Bounding an observable with 2-RDM conditions: 8 electrons in 6 orbitals of vinyl acetate with its C4–C5 bond stretched to 2.85 Å

Vinyl acetate (C₄H₆O₂, SMILES C=COC(C)=O, with its heavy atoms numbered from the left), with its C4–C5 bond stretched from 1.50 to 2.85 Å. Bond lengths in Å: C5–H11 1.09. We keep 8 electrons in 6 localized RHF/6-31G orbitals, and freeze the other 38. Filled in the mean field: 1 = sp(O6), 2 = σ(C5–H11), 3 = p(O6), 4 = σ(C4–C5). Empty: 5 = σ*(C4–C5), 6 = σ*(C5–H11).

H = Σ h_pq E_pq + ½ Σ (pq|rs)(E_pq E_rs − δ_qr E_ps), where E_pq = a_p†a_q + b_p†b_q, and a and b annihilate up and down electrons. Our bounds are for this finite model, defined by these rounded integrals, with h_pq = h_qp, (pq|rs) = (qp|rs) = (rs|pq) and all others zero. Repulsion integrals under 8 were replaced by their mean field. All energies are in millihartree.
h11 = −3700, h22 = −2505, h33 = −3292, h44 = −2488, h55 = −2309, h66 = −1604, h13 = −9, h14 = 40, h15 = −40, h23 = 1, h24 = −20, h25 = 32, h26 = −130, h34 = −151, h35 = 185, h36 = −9, h45 = −127, h46 = −33, h56 = 78
(11|11) = 876, (11|22) = 125, (11|33) = 680, (11|44) = 235, (11|55) = 238, (11|66) = 123, (22|22) = 692, (22|33) = 147, (22|44) = 278, (22|55) = 375, (22|66) = 636, (33|33) = 688, (33|44) = 274, (33|55) = 269, (33|66) = 145, (44|44) = 477, (44|55) = 412, (44|66) = 270, (55|55) = 447, (55|66) = 365, (66|66) = 635
(13|13) = 99, (15|15) = 13, (24|24) = 12, (25|25) = 26, (26|26) = 158, (34|34) = 12, (35|35) = 42, (45|45) = 149, (46|46) = 8, (56|56) = 19
(11|15) = 44, (11|26) = 9, (11|34) = 36, (11|35) = −122, (11|36) = 10, (11|45) = 57, (22|15) = −15, (22|24) = −9, (22|34) = −32, (22|35) = 56, (22|36) = −10, (22|45) = −114, (22|46) = 23, (33|13) = 9, (33|14) = −9, (33|15) = 22, (33|26) = 13, (33|34) = 42, (33|35) = −110, (33|36) = 9, (33|45) = 64, (33|56) = −8, (44|14) = −8, (44|15) = −14, (44|24) = 14, (44|25) = −16, (44|26) = 43, (44|34) = 13, (44|35) = 33, (44|45) = 87, (44|56) = −10, (55|15) = −14, (55|24) = 11, (55|25) = −13, (55|26) = 82, (55|34) = −8, (55|35) = 41, (55|45) = −18, (66|15) = −14, (66|24) = −11, (66|26) = −22, (66|34) = −31, (66|35) = 53, (66|36) = −9, (66|45) = −110, (66|46) = 21
(13|15) = −28, (14|45) = −11, (15|35) = −10, (24|25) = −17, (24|26) = 13, (24|56) = −11, (25|46) = −10, (25|56) = 19, (26|34) = −9, (26|35) = 16, (26|45) = −37, (26|46) = −9, (34|35) = −11, (34|45) = 35, (35|45) = −21, (45|46) = −8, (46|56) = −11

We want two-sided bounds on A = n5 + n6, the number of electrons excited into σ*(C4–C5) and σ*(C5–H11), in the lowest singlet. Which conditions matter for it? The variational 2-RDM (two-electron reduced density matrix) lower bound, or bootstrap, is a semidefinite program. Its unknowns are the one- and two-body moments (expectation values), and it minimizes ⟨H⟩ under conditions that the true state meets. The moments that it finds, the minimizer, need not be those of any state. They can be taken real, and averaged over spin rotations. We start with the sum rules ⟨N⟩ = 8, ⟨E_pq N⟩ = 8⟨E_pq⟩ and ⟨S²⟩ = 0, and with ⟨O†O⟩ ≥ 0 for every O that removes two electrons (the P condition), adds two (Q) or moves one (G). To bound A, we minimize ⟨A⟩ or ⟨−A⟩ instead, with the ceiling ⟨H⟩ ≤ −14592.23, which is just above the energy of the trial state. At each step we try further conditions, going on to larger ones, up to a limit, if none gains much. We shortlist them by their results, and from that list keep the cheapest that narrows the range at least three quarters as much as the best. Tables also give the gain in the energy bound.

For orbital 1, say, α1 = a1†a1, β1 = b1†b1, α1′ = 1 − α1, n1 = E11, m1 = 2 − n1, S1 is its spin, and z1, s1 and d1 project on zero, single and double occupation. A configuration lists the number of electrons in each orbital. We compare with a trial state, here the lowest singlet eigenvector, at −14592.242. Its main configurations, with their weights rounded down, are 222200 89.7%, 222020 6.8%, 221120 1.0%, 222110 0.81%, 202202 0.73%, 220220 0.18%. Numbers are computed in floating point unless they are called proved. Proved bounds are rounded outwards. Unproved energies and gains can be off by 1 in their last digit, as we round them so that they add up. Working uses the printed numbers, an expectation value given without working uses the unrounded moments, and a 0 may be a small number rounded.

The trial state has ⟨A⟩ = 0.1972. Adding λA to H, made Hermitian, would change its energy by λ⟨A⟩ − ½χλ² to second order, with χ = 1.3 per hartree. So actual states with a small extra energy g can shift ⟨A⟩ by about √(2χg). P, Q and G bound the energy by −14594.068, which is g = 1.838 below the ceiling, and that suggests a range of ±0.0691. Diagonalizing H + λA for all λ shows that actual singlet states within that g shift it by −0.0633 and +0.0750 at most.

Step 1. The range is 0.1378 to 0.2766, a width of 0.1388. We always look at the end that is further from the trial state's value. Here that is the upper end, the minimizer of ⟨−A⟩. We show a few of the moments, rounded, in units of 10⁻⁵. We mostly pick ones that differ a lot from the trial state's, or that A or a test below depends on.
moment | meaning | trial state | minimizer
m4 | holes in σ(C4–C5) | 16214 | 22863
n5 | electrons in σ*(C4–C5) | 17709 | 25140
n6 | electrons in σ*(C5–H11) | 2012 | 2516
z2 | σ(C5–H11) empty | 845 | 1118
m2n5 | holes in σ(C5–H11) times electrons in σ*(C4–C5) | 646 | 1884
E54 | an electron from σ(C4–C5) to σ*(C4–C5) | −8569 | −9574
E54² | a pair from σ(C4–C5) to σ*(C4–C5) | −50188 | −57940
Against the trial state, the minimizer changes the terms of H that move no electrons by +27.60. Among the others, it saves most on moving a pair from σ(C4–C5) to σ*(C4–C5) (−11.55), then an electron from p(O6) to σ(C4–C5) (−4.61), then an electron from σ(C4–C5) to σ*(C4–C5) (−3.77).

In the first two steps we search separately for broken equations ⟨[H, E_pq]⟩ = 0, and may reserve a numbered test for one of them, even if other kinds of test promise more. To find the other numbered tests, we scan thousands of simple inequalities at the minimizer, and pick a few that it breaks, favouring short ones with a large estimated gain.

(1) An eigenstate's energy doesn't change to first order when σ(C4–C5) is rotated into σ*(C4–C5), so ⟨[H, E54]⟩ = 0. We write out the commutator's largest terms, with the moments as plain numbers, and add the others last.
⟨[H, E54]⟩ = ⟨−105 E54² + 545 E54 + 52.5 m4n5 − 89 m4 + 174 z4 − 263 E54n5 − 233 E54m4 + …⟩ = −105(−0.5794) + 545(−0.09574) + 52.5(0.44087) − 89(0.22863) + 174(0.09863) − 263(0.05368) − 233(0.05084) + (−7.009) ≈ −4.355, which is impossible.

Erdahl's T1 condition is ⟨O†O + OO†⟩ ≥ 0 for any sum O of products of three annihilators. The three-body terms cancel.
(2) This tests the amplitude for moving two electrons from σ(C5–H11) and σ*(C4–C5) to σ(C4–C5) and σ*(C5–H11) with the T1 operators u = a2b5a6, v = a2a5b5 and w = a4a6b6, writing (u,v) for ⟨u†v + vu†⟩.
(u,u) = ⟨α2β5α6 + α2′β5′α6′⟩ = ⟨½ m2 − ¼ m2n5 − ¼ m2n6 + ¼ n5n6 − ⅓ S2·S5 + ⅓ S2·S6 − ⅓ S5·S6⟩ = ½(2384) − ¼(1884) − ¼(4579) + ¼(2009) − ⅓(51) + ⅓(−81) − ⅓(−205) ≈ 103
(v,v) = ⟨α2α5β5 + α2′α5′β5′⟩ = ⟨½ m2 + d5 − ½ m2n5⟩ = ½(2384) + 11758 − ½(1884) = 12008
(w,w) = ⟨α4α6β6 + α4′α6′β6′⟩ = ⟨½ m4 + d6 − ½ m4n6⟩ = ½(22863) + 1091 − ½(1833) = 11606
(u,v) = ⟨a6†a5α2′ − a6†a5β5⟩ = ⟨−½ n5E65 + ⅙ E65m2 + ⅙ E62E25⟩ = −½(−2024) + ⅙(72) + ⅙(−17) ≈ 1021
(u,w) = ⟨−a4†b6†b5a2⟩ = ⟨−⅓ E42E65 − ⅙ E62E45⟩ = −⅓(5335) − ⅙(−2824) ≈ −1308
(v,w) = 0
For O = 11u − v + w, (O,O) = 121(103) + 12008 + 11606 − 22(1021) + 22(−1308) − 2(0) = −15161, which is impossible. The trial state gives 3767.

(3) The spin of σ*(C4–C5) can couple to σ(C5–H11) only while that holds one electron, and S2·S5 is −¾ in a singlet and ¼ in a triplet. So S2·S5 ≤ ¼ s2.
⟨¼ s2 − S2·S5⟩ = ¼(148) − 51 = −14, which is impossible. The trial state gives 20.

T2 is like T1, but for products of a creator followed by two annihilators. T2′ extends T2 by letting each of its two squares add its own single annihilators, on any of the same orbitals, to O. Braces limit O to some orbitals. Three sets in braces give the orbitals for each of O's three factors. We can ask that a few orbitals have a positive reduced density matrix, with only the electron numbers and spins that the other orbitals can complete. Its higher moments are new unknowns, shared with any other condition on those orbitals. The Brillouin conditions are ⟨[H, E_pq]⟩ = 0, which holds in any eigenstate.
A condition's cost is its number of Lagrange multipliers: one for an equation or inequality, and r(r + 1)/2 for each spin block with r rows, which makes 2034 for P, Q and G.
To search for good orbitals for a type of condition, we estimate the gains of many choices for the end that we look at, solve with up to three of the most promising, and list the best for that end. Other candidates may just take the orbitals of a numbered test. In all we solve with 18 conditions, and list 10. From a long list like this one we also drop some at random, but never the best of all for that end.
condition | cost | energy gain | least ⟨A⟩ | greatest ⟨A⟩ | width
(2) alone | 1 | 0.298 | 0.1424 | 0.2696 | 0.1272
(1) alone | 1 | 0.000 | 0.1380 | 0.2763 | 0.1383
(3) alone | 1 | 0.020 | 0.1384 | 0.2764 | 0.1380
Brillouin conditions | 15 | 0.000 | 0.1381 | 0.2762 | 0.1381
density matrix of {2,5} | 15 | 0.025 | 0.1385 | 0.2764 | 0.1379
T1 on {2,5,6} | 37 | 0.467 | 0.1453 | 0.2654 | 0.1201
T2′ on {2,5} | 81 | 0.007 | 0.1382 | 0.2766 | 0.1384
density matrix of {2,5,6} | 91 | 1.121 | 0.1574 | 0.2436 | 0.0862
T1 on {2,6}{5,6}{2,4,6} | 101 | 1.148 | 0.1577 | 0.2425 | 0.0848
T1 on {2,4,5,6} | 220 | 1.407 | 0.1661 | 0.2330 | 0.0669
The Brillouin conditions close 0% of the energy gap, and 1% of the range. We keep T1 on {2,6}{5,6}{2,4,6}.

Step 2. We look at the upper end, the minimizer of ⟨−A⟩.
moment | meaning | trial state | minimizer
m4 | holes in σ(C4–C5) | 16214 | 20013
n5 | electrons in σ*(C4–C5) | 17709 | 21966
n6 | electrons in σ*(C5–H11) | 2012 | 2280
z2 | σ(C5–H11) empty | 845 | 936
E54² | a pair from σ(C4–C5) to σ*(C4–C5) | −50188 | −54848

(4) The spin of σ(C5–H11) can't pair fully with σ(C4–C5) and σ*(C5–H11) at once. They have spin j ≤ 1, and its product with a spin ½ is at least −(j + 1)/2. So S2·(S4 + S6) ≥ −s2.
⟨s2 + S2·S4 + S2·S6⟩ = 260 + (−134) + (−138) = −12, which is impossible. The trial state gives 28.3.

(5) This tests the amplitude for moving two electrons from σ(C5–H11) and σ*(C4–C5) to σ(C4–C5) and σ*(C5–H11) with the T2 operators u = b2†a2a6, v = b4†a2a6 and w = b4†a2a5.
(u,u) = ⟨α2β2′α6 + α2′β2α6′⟩ = ⟨½ m2 − z2 + ⅔ S2·S6⟩ = 38
(v,v) = ⟨α2β4′α6 + α2′β4α6′⟩ = ⟨½ m2 − ¼ m2m4 − ¼ m2n6 + ¼ m4n6 + ⅓ S2·S4 + ⅓ S2·S6 + ⅓ S4·S6⟩ = 65
(w,w) = ⟨α2β4′α5 + α2′β4α5′⟩ = ⟨½ m2 − ¼ m2m4 − ¼ m2n5 + ¼ m4n5 + ⅓ S2·S4 + ⅓ S2·S5 + ⅓ S4·S5⟩ = 9995
(u,v) = ⟨b4†b2α2′ − b4†b2α6⟩ = ⟨½ E42m2 − ⅓ E42n6 − ⅙ E62E46⟩ = 36
(u,w) = ⟨−a6†b4†b2a5⟩ = ⟨−⅓ E42E65 − ⅙ E62E45⟩ = −692
(v,w) = ⟨−a6†a5α2′ + a6†a5β4′⟩ = ⟨−⅙ E65m2 + ⅓ E65m4 − ⅙ E62E25 − ⅙ E64E45⟩ = −763
For O = 9u + 5v + w, (O,O) = 81(38) + 25(65) + 9995 + 90(36) + 18(−692) + 10(−763) = −2148, which is impossible. The trial state gives 1141.

We solve with 14 conditions, and list 8.
condition | cost | energy gain | least ⟨A⟩ | greatest ⟨A⟩ | width
(4) alone | 1 | 0.013 | 0.1584 | 0.2423 | 0.0839
(5) alone | 1 | 0.047 | 0.1592 | 0.2410 | 0.0818
(5) with any coefficients | 6 | 0.048 | 0.1592 | 0.2410 | 0.0818
Brillouin conditions | 15 | 0.009 | 0.1584 | 0.2421 | 0.0837
T2 on {2,4}†{2}{5,6} | 46 | 0.053 | 0.1594 | 0.2409 | 0.0815
T2′ on {1,2} | 81 | 0.000 | 0.1577 | 0.2425 | 0.0848
T1 on {2,4,5,6} | 220 | 0.259 | 0.1661 | 0.2330 | 0.0669
density matrix of {2,4,5,6} | 507 | 0.605 | 0.1828 | 0.2125 | 0.0297
We keep the density matrix of {2,4,5,6}.

For comparison, we add whole conditions to P, Q and G in place of ours.
condition | cost | energy gap | width | width with the Brillouin conditions too
all of T1 | 2695 | 0.144 | 0.0402 | 0.0400
all of T2′ | 30201 | 0.006 | 0.0134 | 0.0133

For the conditions that we kept, the Lagrange multipliers write A and −A as constants plus terms with nonnegative expectation values (sum-of-squares certificates, too long to print). Rounding them and the trial state, checking in exact arithmetic and rounding the result outwards proves 0.1827 ≤ ⟨A⟩ ≤ 0.2125.